Casimir bounds for Cr₁₂ as a tube of 4 stacked triangles

All 12 sites are Cr³⁺ (s = 3/2). H = Σ J Sᵢ·Sⱼ over 21 bonds (model values, cm⁻¹):
J = 20 on 1–2, 1–3, 2–3, 4–7, 5–8, 6–9, 10–11, 10–12, 11–12
J = 8 on 4–5, 4–6, 5–6, 7–8, 7–9, 8–9
J = 6 on 1–4, 2–5, 3–6, 7–10, 8–11, 9–12
Bound E₀, the lowest of its 1.7×10⁷ energies, by splitting H into solvable pieces.

Bounds are rounded outwards (lower ones down, upper ones up). Gaps, the slack and its shares come from the printed numbers.

If H is a sum of pieces, E₀ is at least the sum of their lowest eigenvalues. S(A) sums the spins on the sites A, so S(A)² = Σ s(s+1) + 2Σ Sᵢ·Sⱼ. Two such spins of sizes a and b, coupled to c (written a ⊗ b → c), have S(A)·S(B) = [c(c+1) − a(a+1) − b(b+1)]/2. Images are under the 12 symmetries generated by (2 3)(5 6)(8 9)(11 12), (1 2)(4 5)(7 8)(10 11) and (1 10)(2 11)(3 12)(4 7)(5 8)(6 9).

Minimizing each bond, E₀ ≥ −9×20×(3/2)×(3/2 + 1) − 6×6×(3/2)×(3/2 + 1) − 6×8×(3/2)×(3/2 + 1) = −990. That would need S₄·S(1,5,6,7) = −4×3.75 = −15, below its minimum −10.5.

A star is a site with some of its neighbours. A linear program shares the couplings among stars:
  4 S₄·S(5,6,7) ≥ −4×(3/2)×(9/2 + 1) = −33; likewise S₅·S(4,6,8), S₆·S(4,5,9), S₇·S(4,8,9), S₈·S(5,7,9) and S₉·S(6,7,8)
  10 S₁·S(2,3) ≥ −10×(3/2)×(3 + 1) = −60; likewise S₂·S(1,3), S₃·S(1,2), S₁₀·S(11,12), S₁₁·S(10,12) and S₁₂·S(10,11)
  6 S₄·S(1,7) ≥ −6×(3/2)×(3 + 1) = −36; likewise S₅·S(2,8), S₆·S(3,9), S₇·S(4,10), S₈·S(5,11) and S₉·S(6,12)
Pairs in several pieces get their full J: 2×10 = 20 on 1–2; 2×4 = 8 on 4–5; 2×6 + 2×4 = 20 on 4–7 (and pairs equivalent by symmetry). So E₀ ≥ −6×33 − 6×60 − 6×36 = −774. No weights do better: ⟨Sᵢ·Sⱼ⟩ = −3 on 1–2, 1–3, 2–3, 10–11, 10–12, 11–12; −2.25 on 1–4, 2–5, 3–6, 4–5, 4–6, 5–6, 7–8, 7–9, 7–10, 8–9, 8–11, 9–12; −3.75 on 4–7, 5–8, 6–9 obeys all such inequalities at this energy. But it makes S(1,2,3)² = 11.25 + 2×(−3×3) = −6.75, below its minimum 0.75.

Adding triangles:
  10 S(1,2,3)² ≥ 10×(1/2)×(3/2) = 7.5; likewise S(10,11,12)²
  6 S₄·S(1,7) ≥ −6×(3/2)×(3 + 1) = −36; likewise S₅·S(2,8), S₆·S(3,9), S₇·S(4,10), S₈·S(5,11) and S₉·S(6,12)
  4 S(4,5,6)² ≥ 4×(1/2)×(3/2) = 3; likewise S(7,8,9)²
  8 S₄·S₇ ≥ −8×(3/2)×(3/2 + 1) = −30; likewise S₅·S₈ and S₆·S₉
Pairs in several pieces get their full J: 8 + 2×6 = 20 on 4–7 (and pairs equivalent by symmetry). Subtract the squares' s(s+1) terms, 84×3.75 = 315. So E₀ ≥ 2×7.5 − 6×36 + 2×3 − 3×30 − 315 = −600. Bicliques such as S(1,5)·S(2,4) gain nothing.

S(A)², S(B)² and S(A)·S(B) commute, so mixed pieces are solvable too, bonded or not:
  4.7 S₄·S(1,5,6,7) + 0.7 S(1,5,6,7)² is least at 3/2 ⊗ 5 → 7/2: 4.7×(−9) + 0.7×30 = −21.3 [6 images]
  −0.7 S₄·S(2,3,5,8) + 0.275 S(2,3,5,8)² is least at 3/2 ⊗ 1 → 5/2: −0.7×1.5 + 0.275×2 = −0.5 [12 images]
  −0.2 S(4,7)·S(1,2,3) + 0.05 S(4,7)² + 3.15 S(1,2,3)² is least at 1 ⊗ 1/2 → 3/2: −0.2×0.5 + 0.05×2 + 3.15×0.75 = 2.3625 [6 images]
  −0.35 S(4,7)·S(2,5,9) + 0.925 S(4,7)² is least at 0 ⊗ 9/2 → 9/2: −0.35×0 + 0.925×0 = 0 [12 images]
  0.4 S₄·S(1,7) − 1.15 S(1,7)² is least at 3/2 ⊗ 3 → 3/2: 0.4×(−6) − 1.15×12 = −16.2 [6 images]
Pairs in several pieces get their full J: 3×6.3 + 2×0.55 = 20 on 1–2; 4.7 + 2×0.55 + 0.4 − 0.2 = 6 on 1–4; 1.4 + 0.55 − 0.2 − 0.35 − 2×0.7 = 0 on 1–5; 1.4 + 2×0.55 − 0.2 − 2.3 = 0 on 1–7; 0.55 − 0.2 − 0.35 = 0 on 1–8; 2×4.7 + 1.4 − 4×0.35 − 2×0.7 = 8 on 4–5; 2×4.7 + 4×1.85 + 4×0.55 + 2×0.4 + 2×0.1 = 20 on 4–7; 2×1.4 − 4×0.35 − 2×0.7 = 0 on 4–8 (and pairs equivalent by symmetry). Subtract the squares' s(s+1) terms, 95.7×3.75 = 358.875. So E₀ ≥ −6×21.3 − 12×0.5 + 6×2.3625 − 6×16.2 − 358.875 = −575.7.

Any state's mean energy bounds E₀ from above. A collinear state with 2, 3, 4, 8, 9, 10 down frustrates 2–3, 5–6, 8–9, 11–12 and gives −7×45 − 4×18 − 6×13.5 + 2×18 + 2×45 = −342. In a coupled state Sᵢ acts as gᵢS(A) (projection theorem), with g = 1 at first. Joining A to B adds the energy K times the product S(A)·S(B), where K = Σ J gᵢgⱼ over the bonds between them:
  Align S(5,9) to 3: g = 1/2.
  Align S(6,8) to 3: g = 1/2.
  S₄ with S₇, 3/2 ⊗ 3/2 → 0: product (0 − 3.75 − 3.75)/2 = −3.75, K = 20, energy −75.
  S₁₀ with S₁₂, 3/2 ⊗ 3/2 → 1: product (2 − 3.75 − 3.75)/2 = −2.75, K = 20, energy −55; g scales by 1/2 and 1/2.
  S(10,12) with S₁₁, 1 ⊗ 3/2 → 1/2: product (0.75 − 2 − 3.75)/2 = −2.5, K = 2×20×(1/2) = 20, energy −50; g scales by (2 − 2.5)/0.75 = −2/3 and 5/3.
  S(5,9) with S(10,11,12), 3 ⊗ 1/2 → 7/2: product (15.75 − 12 − 0.75)/2 = 1.5, K = 6×(−1/3)×(1/2) = −1, energy −1.5; g scales by (12 + 1.5)/15.75 = 6/7 and 1/7.
  S₁ with S₃, 3/2 ⊗ 3/2 → 1: product (2 − 3.75 − 3.75)/2 = −2.75, K = 20, energy −55; g scales by 1/2 and 1/2.
  S(5,9,10,11,12) with S(6,8), 7/2 ⊗ 3 → 1/2: product (0.75 − 15.75 − 12)/2 = −13.5, K = 2×8×(3/7)×(1/2) + 2×20×(3/7)×(1/2) + 6×(5/21)×(1/2) = 89/7, energy −2403/14; g scales by (15.75 − 13.5)/0.75 = 3 and −2.
  S(1,3) with S(5,6,8…12), 1 ⊗ 1/2 → 3/2: product (3.75 − 2 − 0.75)/2 = 0.5, K = 6×(−1)×(1/2) = −3, energy −1.5; g scales by (2 + 0.5)/3.75 = 2/3 and 1/3.
  S(1,3,5,6,8…12) with S₂, 3/2 ⊗ 3/2 → 0: product (0 − 3.75 − 3.75)/2 = −3.75, K = 2×20×(1/3) + 6×(3/7) = 334/21, energy −835/14.
So E₀ ≤ −75 − 2×55 − 50 − 2×1.5 − 2403/14 − 835/14 = −3285/7, with S = 0.

method | certified E₀ | relative gap to −523.77
21 bonds | ≥ −990.00 | 89%
+ 90 stars | ≥ −774.00 | 48%
+ 4 triangles | ≥ −600.00 | 15%
+ 9 bicliques | ≥ −600.00 | 15%
42 pieces as above | ≥ −575.70 | 9.9%
best mixed pieces found on pairs, ≤ 6 connected sites, stars or bicliques (<0.1 s) | ≥ −575.30 | 9.8%
SDP, ⟨O†O⟩ ≥ 0 for O linear in the spins (10 moments, <0.1 s) | ≥ −675.01 | 29%
SDP, O quadratic (232 moments, 0.2 s) | ≥ −538.50 | 2.8%
collinear | ≤ −342.00 | 35%
coupled | ≤ −469.28 | 10%
matrix-product state (80 multiplets kept, S = 0, 1 s) | ≤ −523.77 | 0

Uncertified ⟨Sᵢ·Sⱼ⟩, averaged over images, in the matrix-product state (coupled state in brackets): −1.68 (−1.75) on 1–2, −2.07 (−0.62) on 1–4, −1.19 (−0.96) on 4–5, −3.17 (−3.18) on 4–7. The last split's slack, −523.77 + 575.7 = 51.93, divides among its pieces by how far their means in that state (from unrounded correlations) exceed their minima:
piece | mean | minimum | share with images
−0.35 S(4,7)·S(2,5,9) + 0.925 S(4,7)² | 1.16 | 0 | 27%
4.7 S₄·S(1,5,6,7) + 0.7 S(1,5,6,7)² | −19.17 | −21.3 | 25%
0.4 S₄·S(1,7) − 1.15 S(1,7)² | −14.62 | −16.2 | 18%
−0.2 S(4,7)·S(1,2,3) + 0.05 S(4,7)² + 3.15 S(1,2,3)² | 3.74 | 2.3625 | 16%
−0.7 S₄·S(2,3,5,8) + 0.275 S(2,3,5,8)² | 0.12 | −0.5 | 14%